Exactly solvable pieces for the spin-2 Heisenberg model on the J₁–J₂–J₃ honeycomb lattice, J = (−1, 1/4, 1)

Spins 2 sit on the infinite J₁–J₂–J₃ honeycomb lattice. Its 2D cell has two sites (A1, A2), and A2(−1,0) is A2 shifted by (−1,0) cells. Each cell's twelve bonds form three symmetry classes:
class 1, J₁ = −1: A1–A2, A1–A2(−1,0), A1–A2(0,−1) (first neighbours, making a connected net)
class 2, J₂ = 1/4: A1–A1(1,0), A1–A1(0,1), A1–A1(1,−1), A2–A2(1,0), A2–A2(0,1), A2–A2(1,−1) (second neighbours, making separate nets)
class 3, J₃ = 1: A1–A2(1,−1), A1–A2(−1,1), A1–A2(−1,−1) (third neighbours, making separate nets)
H = Σ J Sᵢ·Sⱼ counts each bond once, with ħ = 1. Bound the ground-state energy per site, e.

Decimal bounds are rounded outwards (lower ones down, upper ones up). Gaps and percentages come from the printed numbers.

Let cₖ be the mean of ⟨S·S⟩ over class k. The classes have 3/2, 3 and 3/2 bonds per site, so e = −(3/2)c₁ + (3/4)c₂ + (3/2)c₃. An operator inequality on a small piece, averaged over its symmetry copies, constrains c₁, c₂ and c₃ in any state. Minimizing e under such constraints gives a lower bound. A piece's sites are numbered as listed, and a sum of spins shares its letter with its quantum number.

Single bonds allow −6 ≤ c₁, c₂, c₃ ≤ 4, so e ≥ −39/2, with the optimum c = (4, −6, −6).

Stars.
(a) On the four-arm star {A1, A1(1,0), A2(1,−1), A2(−1,1), A2(−1,−1)}, K = S₂+S₃+S₄+S₅ and T = S₁+K give S₁·K = (1/2)T(T+1) − (1/2)K(K+1) − 3, with minimum −18 at (K, T) = (8, 6) (next −16 at (7, 5), then −14 at (6, 4)). Its bonds 1–2 (class 2) and 1–3, 1–4, 1–5 (class 3) give c₂ + 3c₃ ≥ −18, which the last optimum's −24 violates.
(b) On the nine-arm star {A1, A1(1,0), A1(−1,0), A1(0,1), A1(0,−1), A1(1,−1), A1(−1,1), A2(1,−1), A2(−1,1), A2(−1,−1)}, K = S₂+…+S₁₀ and T = S₁+K give S₁·K = (1/2)T(T+1) − (1/2)K(K+1) − 3, with minimum −38 at (K, T) = (18, 16) (next −36 at (17, 15), then −34 at (16, 14)). Its bonds 1–2, 1–3, 1–4, 1–5, 1–6, 1–7 (class 2) and 1–8, 1–9, 1–10 (class 3) give 6c₂ + 3c₃ ≥ −38, which the last optimum's −54 violates.
By c₁ ≤ 4, (a) and (b), e = (3/2)(−c₁) + (9/20)(c₂ + 3c₃) + (1/20)(6c₂ + 3c₃) ≥ −6 − 81/10 − 19/10 = −16, now at c = (4, −4, −14/3).

Simplices.
(c) On the triangle {A1, A1(1,0), A1(1,−1)}, T = S₁+S₂+S₃ gives S₁·S₂ + S₁·S₃ + S₂·S₃ = (1/2)T(T+1) − 9, with minimum −9 at T = 0 (next −8 at 1, then −6 at 2). Its three bonds of class 2 give 3c₂ ≥ −9, which the last optimum's −12 violates.
The new optimum also rests on a piece of an earlier kind.
(d) On the three-arm star {A1, A2(1,−1), A2(−1,1), A2(−1,−1)}, K = S₂+S₃+S₄ and T = S₁+K give S₁·K = (1/2)T(T+1) − (1/2)K(K+1) − 3, with minimum −14 at (K, T) = (6, 4) (next −12 at (5, 3), then −10 at (4, 2)). Its three bonds of class 3 give 3c₃ ≥ −14, which the last optimum's −14 just meets.
By c₁ ≤ 4, (d) and (c), e = (3/2)(−c₁) + (1/2)(3c₃) + (1/4)(3c₂) ≥ −6 − 7 − 9/4 = −61/4, now at c = (4, −3, −14/3).

Complete multipartite pieces gain nothing, as c = (4, −3, −14/3) still satisfies all 23 inequalities kept for these pieces, which aren't listed here.

Pieces with weighted inner bonds.
(e) On the tetrahedron {A1, A2, A2(−1,0), A2(0,−1)}, K = S₂+S₃+S₄ and T = S₁+K give −2S₁·K + S₂·S₃ + S₂·S₄ + S₃·S₄ = −T(T+1) + (3/2)K(K+1) − 3, with minimum −15 at (K, T) = (3, 5) and (4, 6) (next −14 at (2, 4) and (5, 7), then −12 at (1, 3) and (6, 8)). Its bonds 1–2, 1–3, 1–4 (class 1) and 2–3, 2–4, 3–4 (class 2), counted with their weights, give −6c₁ + 3c₂ ≥ −15, which the last optimum's −33 violates.
By (d) and (e), e = (1/2)(3c₃) + (1/4)(−6c₁ + 3c₂) ≥ −7 − 15/4 = −43/4, now at c = (2, −1, −14/3).

Trial states give upper bounds.
Put the whole cell up, reversing with each step along the second axis. Then 1 of 3, 4 of 6 and 3 of 3 bonds are antiparallel, so c = (4/3, −4/3, −4) and e ≤ −9.
On each antiparallel bond of class 3, with i up and j down, now apply exp(−2iθ SˣᵢSʸⱼ), and write s = sin θ, u = cos θ. These gates commute, and a partner of spin S shortens a site's mean spin by u^(2S). Summing 2S over a site's partners gives m = 12. With g = uᵐ⁻¹, a gated bond's ⟨S·S⟩ is multiplied by gᵢgⱼ + s(gᵢ + gⱼ), and any other's by u^(2S) for each partner that its ends don't share:
  c₁ = (4/3)u²⁴
  c₂ = −(4/3)u²⁴
  c₃ = −4u²² − 8su¹¹
At s = 0.06, c ≈ (1.27686, −1.27686, −4.31499) and e ≤ −9.3454.

Each row keeps the pieces above it, except in the last column. Gaps run from the exact fractions above to the −9.3454 of the gated state, relative to its magnitude.
pieces added | inequalities kept for these pieces (the strongest for each left side) | e ≥ | gap | e ≥ from these and single bonds
single bonds | 6 | −19.5000 | 109% | −19.5000
stars | 22 | −16.0000 | 71% | −16.0000
simplices | 7 | −15.2500 | 63% | −17.2500
complete multipartite pieces | 23 | −15.2500 | 63% | −17.2500
pieces with weighted inner bonds | 3493 | −10.7500 | 15% | −11.5385
The last column also rests on:
  4c₂ + 4c₃ ≥ −36, from equal weights on the complete bipartite graph of 2 + 4 sites {A1, A2, A1(1,−1), A1(−1,1), A2(1,−1), A2(−1,1)}
  −9c₁ + 6c₂ ≥ −24, from weights 2 (2–3, 2–4, 3–4) and −3 (1–2, 1–3, 1–4) on the tetrahedron {A1, A2, A2(−1,0), A2(0,−1)}
  −10c₁ − 10c₂ + 8c₃ ≥ −48, from weights 4 (1–2, 3–4) and −5 (1–3, 1–4, 2–3, 2–4) on the tetrahedron {A1, A2(1,−1), A2, A1(1,−1)}
  c₁ + 2c₂ + 6c₃ ≥ −32, from weights 2 (1–2, 1–3, 1–4, 1–5) and 1 (4–5) on the 5-site piece {A1, A2(−1,1), A2(−1,−1), A1(1,0), A2(1,−1)}
  for simplices, e = (3/2)(−c₁) + (3/2)c₃ + (1/4)(3c₂) ≥ −6 − 9 − 9/4 = −69/4
  for complete multipartite pieces, e = (3/2)(−c₁) + (3/4)c₃ + (3/16)(4c₂ + 4c₃) ≥ −6 − 9/2 − 27/4 = −69/4
  for pieces with weighted inner bonds, e = (25/182)(−9c₁ + 6c₂) + (33/728)(−10c₁ − 10c₂ + 8c₃) + (69/364)(c₁ + 2c₂ + 6c₃) ≥ −300/91 − 198/91 − 552/91 = −150/13
Of the inequalities kept in all rows together, 3536 aren't printed above, as no bound in the table needs them.

So −10.7500 ≤ e ≤ −9.3454. The gated state leaves slack 1.0550 in (d) and 3.5083 in (e). Multiplied by 1/2 and 1/4, that is 38% and 62% of the gap of 1.4046. With e ≤ −9.3454, single bonds and the lettered inequalities force c₁ ≥ 0.063; c₂ ≥ −3.000; −4.667 ≤ c₃ ≤ −3.730.